One qubit and two modes with transverse and quadrature coupling

With Pauli matrices X, Y, Z and untruncated oscillators a and b, in units of a's quantum,
H = 0.5Z + a†a + 2b†b + 0.5X(a + a†) + [0.6iYb† + h.c.].
Bound the ground energy E from below, by sums of squares and by constraints on the ground state's moments.

Bounds are rounded outwards (lower ones down, upper ones up). Gaps and percentages come from the printed numbers, unless stated otherwise.

H is real and commutes with Z(−1)^(a†a + b†b). A Ritz state with up to 6 quanta gives E ≤ −0.74376913, which is S ≈ 0.244 below the uncoupled level at −0.500. Dropping the squares A†A with A = 0.5X + a and 2A†A with A = 0.3iY + b leaves −0.43 + 0.5Z, so E ≥ −0.9300, a gap of 0.76 S.

Any other squares A†A may be dropped too, if what remains acts on the qubit alone. Letting A combine a, a†, b, b† and qubit operators of the same symmetry gives −0.7659, closing 88% of that gap. Further terms in A, the best pair first:
Za and Za†: −0.7486, 97% closed (in their place, the pair with Zb would reach about −0.7524).
Zb and Zb†: −0.74449, 99.6% closed.

Pruned and rounded, such a certificate is H = R + Σ Qᵢⱼvᵢ†vⱼ, with Q positive semidefinite and given by its lower triangle:
v = (X, iY, a, a†, b, Za, Za†, Zb, Zb†),
Q = [0.412; −0.263, 0.268; 0.336, −0.171, 0.6; 0.082, −0.057, 0.033, 0.022; −0.043, 0.246, −0.013, 0, 0.992; 0.064, 0.036, 0.013, 0.021, 0.011, 0.364; −0.05, 0.046, −0.021, −0.013, 0.051, −0.033, 0.014; 0.243, −0.041, 0.012, 0.05, 0, −0.001, −0.001, 0.97; −0.111, 0.084, −0.101, −0.023, 0, 0.001, 0.014, 0, 0.038].
Expanding reproduces H's terms with oscillators, for example:
Xa: 0.336 + 0.082 + 0.036 + 0.046 = 0.5
iYb: −0.243 − 0.111 − 0.246 = −0.6
a†a: 0.6 + 0.022 + 0.364 + 0.014 = 1
b†b: 0.992 + 0.97 + 0.038 = 2
iYa: −0.064 − 0.05 + 0.171 − 0.057 = 0
Xb: −0.043 − 0.041 + 0.084 = 0
a²: 0.033 − 0.033 = 0
ab: 0.001 − 0.001 = 0
b†a: −0.013 − 0.001 + 0.014 = 0
Za²: −0.021 + 0.021 = 0
What remains is R = −0.754, so E ≥ −0.754. This short version closes 95% of the first gap.

Allowing every A that is linear in the oscillators is the same as minimizing ⟨H⟩ over moments of degree 2 with all ⟨A†A⟩ ≥ 0, and gives −0.74449. An eigenstate also has ⟨[H, O]⟩ = 0, which that optimum violates. Of the most violated cases, these four gain most, with shares from unrounded bounds:
[H, iYa] = −0.5Z + Xa − iYa − Za² − Za†a has the mean 0.0052. Imposed alone, it closes under 1% of what is left.
[H, Xa] = −0.5 − Xa + iYa − 1.2(Zab − Zb†a) has the mean 0.0031. Imposed alone, it closes under 1% of what is left.
[H, iYb] = 0.6 + Xb − 2iYb − Zab − Za†b has the mean −0.0037. Imposed alone, it closes under 1% of what is left.
[H, Xb] = 0.6Z − 2Xb + iYb − 1.2(Zb² − Zb†b) has the mean −5.6e-4. Imposed alone, it closes under 1% of what is left.
A ground state has ⟨O†[H, O]⟩ ≥ 0 as well, since O cannot lower its energy. The cases that limit the fourth moments are
O = a²: ⟨Xa†²a + 2a†²a²⟩ ≤ 0.
O = ab: ⟨0.6iYa†b†a + 0.5Xa†b†b + 3a†b†ab⟩ ≤ 0.
O = b²: ⟨1.2iYb†²b + 4b†²b²⟩ ≤ 0.

In the table O runs over the products whose commutator fits the degree, and ⟨Oᵢ†[H, Oⱼ]⟩ is a positive matrix.
constraints | moments | lower bound | gap/S | time
degree 2: squares | 17 | −0.74449 | 0.0030 | 10 ms
and [H, O] | 17 | −0.74425 | 0.0020 | 10 ms
and O†[H, O] | 17 | −0.74425 | 0.0020 | 20 ms
degree 4: squares alone | 75 | −0.74449 | 0.0030 | 30 ms
and O†[H, O] for O = a², ab, b² | 75 | −0.7437739 | 2.0e-5 | 30 ms
and [H, O] | 75 | −0.7437721 | 1.2e-5 | 30 ms
and O†[H, O] | 75 | −0.74376915 | 8.2e-8 | 60 ms
Squares of degree 4 alone gain nothing, as their quartic terms cannot cancel. The solver's residuals are bounded with the ground state's ‖aᵏψ‖ ≤ 0.5ᵏ and ‖bᵏψ‖ ≤ 0.3ᵏ, which follow from taking those powers for O. Maximizing ⟨H⟩ under the last row's constraints gives E ≤ −0.743758 with no trial state.

With ⟨H⟩ held below the Ritz bound, the sixth row encloses these moments of the equal mixture of ground states:
moment | first row's optimum (uncertified) | proved
⟨Z⟩ | −0.813 | [−0.8145, −0.8144]
⟨Xa⟩ | −0.263 | [−0.2594, −0.2593]
⟨iYb⟩ | 0.189 | [0.1884, 0.1885]
⟨a²⟩ | 0.131 | [0.1296, 0.1297]
⟨a†a⟩ | 0.078 | [0.0751, 0.0752]
⟨b†b⟩ | 0.037 | [0.0369, 0.0370]